The lowest ³P° level of Sc¹⁷⁺, by a homotopy in the repulsion

Sc¹⁷⁺ has four electrons around a clamped point nucleus of charge Z = 21. In the continuum, H = Σᵢ(pᵢ²/2 − 21/rᵢ) + Σᵢ<ⱼ 1/rᵢⱼ hartree. The sector ³P° has spin 1, L = 1 and odd parity, with multiplets at E₁ ≤ E₂ ≤ …. Enclose E₁, starting from the fact that E₈ and the levels below it are at least what they would be without repulsion.

Bounds on energies are rounded outwards (lower ones down, upper ones up). Gaps and distances come from the printed numbers.

In lengths 1/Z, H/Z² = H₀ + λV, where H₀ is hydrogenic, V is the repulsion and λ = 1/Z. As V ≥ 0, each level eₖ(λ) rises with λ, so a lower bound proved at one λ holds at all larger ones. Near λ = 0:
k | configuration | eₖ(0) | slope
1 | 1s²2s2p | −5/4 ≥ −1.25000 | 1.6241
2 | 98.4% 1s²2s3p, 1.2% 1s²2p3d and 0.4% 1s²2p3s | −85/72 ≥ −1.18056 | 1.3217
3 | 98.4% 1s²2p3s, 1.3% 1s²2p3d and 0.3% 1s²2s3p | −85/72 ≥ −1.18056 | 1.3699
4 | 97.6% 1s²2p3d, 1.3% 1s²2s3p and 1.1% 1s²2p3s | −85/72 ≥ −1.18056 | 1.4228
5 | 99.4% 1s²2s4p, 0.4% 1s²2p4d and 0.2% 1s²2p4s | −37/32 ≥ −1.15625 | 1.1966
6 | 99.1% 1s²2p4s, 0.8% 1s²2p4d and 0.1% 1s²2s4p | −37/32 ≥ −1.15625 | 1.2577
7 | 98.9% 1s²2p4d, 0.7% 1s²2p4s and 0.4% 1s²2s4p | −37/32 ≥ −1.15625 | 1.2789
8 | 99.8% 1s²2s5p, 0.1% 1s²2p5d and traces of others | −229/200 ≥ −1.14500 | 1.1360

Temple's inequality needs a lower bound on e₂ above the trial energy. To first order, e₁ passes e₂(0) at Z = 1.6241/0.06944 = 23.4. So we start higher, from ρ = e₈(0), and raise λ, if there's room, until the level beneath has nearly reached ρ. The Lehmann–Goerisch method, in ball arithmetic, then bounds all levels under ρ from below, and the best bound so far on the top one is the next ρ. The trial functions are sums of Gaussians exp(−Σ aᵢⱼ rᵢ·rⱼ) times one component of a vector u, with u linear in the rᵢ, projected on ³P°.

1. λ = 0.000192, with ρ = −1.14500 ≤ e₈. First order would put e₇ at −1.1560. With 480 Gaussians (780 s) the Ritz values are −1.24967, −1.18028, −1.18027, −1.18024, −1.15600, −1.15599 and −1.15595, and the lower bounds −1.24993, −1.18274, −1.18135, −1.18114, −1.16563, −1.15980 and −1.15949. That doesn't improve on e₇ ≥ −1.15625.
2. λ = 0.000192, with ρ = −1.15625 ≤ e₇. First order would put e₆ at −1.1560. With 440 Gaussians (550 s) the Ritz values are −1.24968, −1.18029, −1.18028, −1.18024, −1.15600 and −1.15599. The last isn't below ρ, so the step fails, and we keep e₆ ≥ −1.15625.
3. λ = 0.000192, with ρ = −1.15625 ≤ e₆. First order would put e₅ at −1.1560. With 400 Gaussians (460 s) the Ritz values are −1.24968, −1.18029, −1.18028, −1.18025 and −1.15600. The last isn't below ρ, so the step fails, and we keep e₅ ≥ −1.15625.
4. λ = 0.0116, with ρ = −1.15625 ≤ e₅. First order would put e₄ at −1.1641. With 360 Gaussians (360 s) the Ritz values are −1.23128, −1.16531, −1.16476 and −1.16415, and the lower bounds −1.23153, −1.17226, −1.16795 and −1.16776. The top Ritz value is 0.00790 below ρ, and the new bound on e₄ is 0.00361 below that.
5. λ = 0.0116, with ρ = −1.16776 ≤ e₄. First order would put e₃ at −1.1647. With 320 Gaussians (290 s) the Ritz values are −1.23129, −1.16532 and −1.16476. The last isn't below ρ, so the step fails, and we keep e₃ ≥ −1.16795.
6. λ = 0.0116, with ρ = −1.16795 ≤ e₃. First order would put e₂ at −1.1652. With 280 Gaussians (230 s) the Ritz values are −1.23129 and −1.16532. The last isn't below ρ, so the step fails, and we keep e₂ ≥ −1.17226.

So E₂ ≥ −1.17226Z² for every Z ≤ 86.2. The chain has kept 23% of the distance from e₂(0) to e₈(0). With this ρ, one vector of 240 Gaussians, reoptimized for each Z, gives the following, where gaps are relative to the upper bound's rise above e₁(0).
Z | e₁ ≤ | distance below ρ | e₁ ≥ | gap
20 (Ca¹⁶⁺) | −1.171339 | −0.000921 | no bound | –
21 (Sc¹⁷⁺) | −1.174968 | 0.002708 | −1.175360 | 0.52%
22 (Ti¹⁸⁺) | −1.178278 | 0.006018 | −1.178443 | 0.23%
24 (Cr²⁰⁺) | −1.184093 | 0.011833 | −1.184170 | 0.12%

For Z = 21, multiplying by 441 gives −518.334 ≤ E₁ ≤ −518.160 and E₂ − E₁ ≥ 1.1. The bare e₂(0) would have been 0.0056 too low. No such chain can start above H₀'s continuum, which is no higher than −9/8 in this sector. To first order e₁ gets there at Z = 13.